A local average in the hard-core lattice gas on the hyperoctagon lattice with two types of bond

The infinite hyperoctagon lattice has sites A, B, C and D in each cell (x,y,z). With a bare letter meaning cell 0, the bonds of type 1 are the translates of A–C(1,0,0), A–D(0,0,−1), B–C and B–D; those of type 2 are the translates of A–B and C–D(0,1,0). Each site holds n = 0 or 1 particles. The Boltzmann weight has a factor (1 − nᵢnⱼ) for each bond of type 1, 2^(nᵢnⱼ) for each bond of type 2 and (1/2)^nᵢ for each site. Bound ⟨nᵢ⟩ on site D, averaged over the lattice's symmetries, in any periodic Gibbs state.

Bounds are rounded outwards (lower ones down, upper ones up), and the gaps between them come from the printed numbers.

Averaging over lattice symmetries keeps a state Gibbs. In a Gibbs state any finite set of free sites has Boltzmann probabilities given its boundary (the Dobrushin–Lanford–Ruelle equations), but the boundary's distribution is unknown. So any quantity's average lies between its least and greatest conditional mean, and terms that average to zero by symmetry may be added to it first. The tables give these conditional means, with one boundary state for each distinct row of means, and in each ⟨X⟩ is the wanted average. Boundary states that break an exclusion, or leave the free sites no allowed state, cannot occur and are left out.

Let site 0 = A be free, with the boundary 1 = C(1,0,0), 2 = D(0,0,−1), 3 = B. Take X = n₀, Y = (n₁ + n₂)/2 and V = n₃. By symmetry ⟨X⟩ = ⟨Y⟩ and ⟨X⟩ = ⟨V⟩.
boundary | odds 0:1 | X | Y | V | X − (2/5)(X − Y) | X − (2/7)(X − Y) + (1/7)(X − V)
000 | 2:1 | 1/3 | 0 | 0 | 1/5 | 2/7
001 | 1:1 | 1/2 | 0 | 1 | 0.300 | 2/7
010 | 1:0 | 0 | 1/2 | 0 | 1/5 | 0.143
011 | 1:0 | 0 | 1/2 | 1 | 1/5 | 0
110 | 1:0 | 0 | 1 | 0 | 0.400 | 2/7
111 | 1:0 | 0 | 1 | 1 | 0.400 | 0.143
X − (2/5)(X − Y) is least at 000, 010 and 011, so ⟨X⟩ ≥ 1/5. X − (2/7)(X − Y) + (1/7)(X − V) is greatest at 000, 001 and 110, so ⟨X⟩ ≤ 2/7.

Let sites 0 = A and 1 = C(1,0,0) be free, with the boundary 2 = D(0,0,−1), 3 = B, 4 = B(1,0,0), 5 = D(1,1,0). Take X = (n₀ + n₁)/2, Y = (n₂ + n₄)/2 and V = (n₃ + n₅)/2. By symmetry ⟨X⟩ = ⟨Y⟩ and ⟨X⟩ = ⟨V⟩.
boundary | odds 00:01:10 | X | Y | V | X − (4/15)(X − Y) + (1/15)(X − V) | X − (1/7)(X − Y) + (1/7)(X − V)
0000 | 2:1:1 | 1/4 | 0 | 0 | 1/5 | 1/4
0001 | 2:2:1 | 3/10 | 0 | 1/2 | 0.207 | 0.229
0010 | 2:0:1 | 1/6 | 1/2 | 0 | 0.267 | 0.238
0011 | 2:0:1 | 1/6 | 1/2 | 1/2 | 0.233 | 0.167
0101 | 1:1:1 | 1/3 | 0 | 1 | 1/5 | 0.190
0110 | 1:0:1 | 1/4 | 1/2 | 1/2 | 0.300 | 1/4
0111 | 1:0:1 | 1/4 | 1/2 | 1 | 0.267 | 0.179
1010 | 1:0:0 | 0 | 1 | 0 | 0.267 | 0.143
1011 | 1:0:0 | 0 | 1 | 1/2 | 0.233 | 0.071
1111 | 1:0:0 | 0 | 1 | 1 | 1/5 | 0
X − (4/15)(X − Y) + (1/15)(X − V) is least at 0000, 0101 and 1111, so ⟨X⟩ ≥ 1/5. X − (1/7)(X − Y) + (1/7)(X − V) is greatest at 0000 and 0110, so ⟨X⟩ ≤ 1/4.

Let sites 0 = A and 1 = B be free, with the boundary 2 = C(1,0,0), 3 = D(0,0,−1), 4 = C, 5 = D. Take X = (n₀ + n₁)/2 and Y = (n₂ + n₃ + n₄ + n₅)/4. By symmetry ⟨X⟩ = ⟨Y⟩.
boundary | odds 00:01:10:11 | X | Y | X − (9/19)(X − Y) | X − (2/7)(X − Y)
0000 | 2:1:1:1 | 2/5 | 0 | 0.211 | 2/7
0001 | 2:0:1:0 | 1/6 | 1/4 | 47/228 | 0.190
0011 | 2:0:1:0 | 1/6 | 1/2 | 0.325 | 0.262
0101 | 1:0:0:0 | 0 | 1/2 | 0.237 | 0.143
0111 | 1:0:0:0 | 0 | 3/4 | 0.355 | 0.214
1111 | 1:0:0:0 | 0 | 1 | 0.474 | 2/7
X − (9/19)(X − Y) is least at 0001, so ⟨X⟩ ≥ 47/228. X − (2/7)(X − Y) is greatest at 0000 and 1111, so ⟨X⟩ ≤ 2/7.

Let sites 0 = A, 1 = B(1,0,0) and 2 = C(1,0,0) be free, with the boundary 3 = D(0,0,−1), 4 = B, 5 = D(1,0,0), 6 = A(1,0,0), 7 = D(1,1,0). Take X = (n₀ + n₁)/2, Y = n₂, V = n₇ and W = (n₃ + n₅)/2. By symmetry ⟨X⟩ = ⟨Y⟩, ⟨Y⟩ = ⟨V⟩ and ⟨Y⟩ = ⟨W⟩.
boundary | odds 000:001:010:100:110 | X | Y | V | W | X − (13/22)(X − Y) + (3/52)(Y − V) − (1/27)(Y − W) | X − (25/38)(X − Y) + (8/89)(Y − V) + (5/62)(Y − W)
00000 | 4:2:2:2:1 | 3/11 | 2/11 | 0 | 0 | 0.223 | 0.244
00001 | 4:4:2:2:1 | 3/13 | 4/13 | 1 | 0 | 0.225 | 0.244
00010 | 2:1:2:1:1 | 5/14 | 1/7 | 0 | 0 | 0.233 | 0.241
00011 | 2:2:2:1:1 | 5/16 | 1/4 | 1 | 0 | 0.223 | 0.224
00100 | 2:1:0:1:0 | 1/8 | 1/4 | 0 | 1/2 | 0.2225 | 0.210
00101 | 2:2:0:1:0 | 1/10 | 2/5 | 1 | 1/2 | 0.246 | 0.235
01010 | 2:1:2:2:2 | 4/9 | 1/9 | 0 | 0 | 0.250 | 0.2441
01011 | 1:1:1:1:1 | 2/5 | 1/5 | 1 | 0 | 0.228 | 0.213
01100 | 2:1:0:2:0 | 1/5 | 1/5 | 0 | 1/2 | 0.223 | 0.194
01101 | 1:1:0:1:0 | 1/6 | 1/3 | 1 | 1/2 | 0.233 | 0.203
10100 | 2:1:0:0:0 | 0 | 1/3 | 0 | 1 | 0.241 | 0.195
10101 | 1:1:0:0:0 | 0 | 1/2 | 1 | 1 | 0.285 | 0.244
X − (13/22)(X − Y) + (3/52)(Y − V) − (1/27)(Y − W) is least at 00100, so ⟨X⟩ ≥ 0.2225. X − (25/38)(X − Y) + (8/89)(Y − V) + (5/62)(Y − W) is greatest at 01010, so ⟨X⟩ ≤ 0.2441.

Using every such identity gives a linear program for the boundary states' probabilities. Each row below adds one set of free sites, which replaces any that it contains. Gaps are relative to |⟨nᵢ⟩|, which is 0.229 at the last row's midpoint.
region added | unknowns | ⟨nᵢ⟩ ≥ | ⟨nᵢ⟩ ≤ | gap | time
each single site | 6 | 0.200 | 0.286 | 38% | 0.02 s
A, B | 7 | 0.206 | 0.286 | 35% | 0.01 s
A, C(1,0,0) | 17 | 0.210 | 0.250 | 17% | 0.02 s
A, B(1,0,0), C(1,0,0) | 27 | 0.224 | 0.237 | 5.7% | 0.03 s
A, B, C | 52 | 0.224 | 0.237 | 5.7% | 0.08 s
A, B, C, C(1,0,0) | 56 | 0.224 | 0.237 | 5.7% | 0.05 s
A, B, A(1,0,0), B(1,0,0), C(1,0,0) | 108 | 0.2265 | 0.2351 | 3.8% | 0.09 s
D(0,0,−1), A, B, C, D, C(1,0,0) | 148 | 0.2269 | 0.2338 | 3.0% | 0.1 s
A, B(1,0,0), C(1,0,0), D(1,0,0), A(1,0,1), B(2,0,1), C(2,0,1) | 420 | 0.2277 | 0.2298 | 0.92% | 1 s
D(0,0,−1), B(0,−1,0), C(0,−1,0), A, B, C, D, A(0,0,1) | 948 | 0.2282 | 0.2293 | 0.48% | 4 s

In row 8, the range is [0.1219, 0.4001] from one region and its own symmetries alone, [0.2242, 0.2364] with identities between single sites and [0.2269, 0.2338] with those between pairs. The largest shifts, in total variation, that each neighbour alone can cause in a site's distribution sum to as much as 2×1/2 + 1/6 ≈ 1.17, so Dobrushin's criterion does not apply. With the weight 2^(nᵢnⱼ) changed to w^(nᵢnⱼ), row 8 gives [0.2152, 0.2196] at w = 5/4, [0.2195, 0.2246] at w = 3/2, [0.2385, 0.2505] at w = 3 and [0.2538, 0.2792] at w = 5.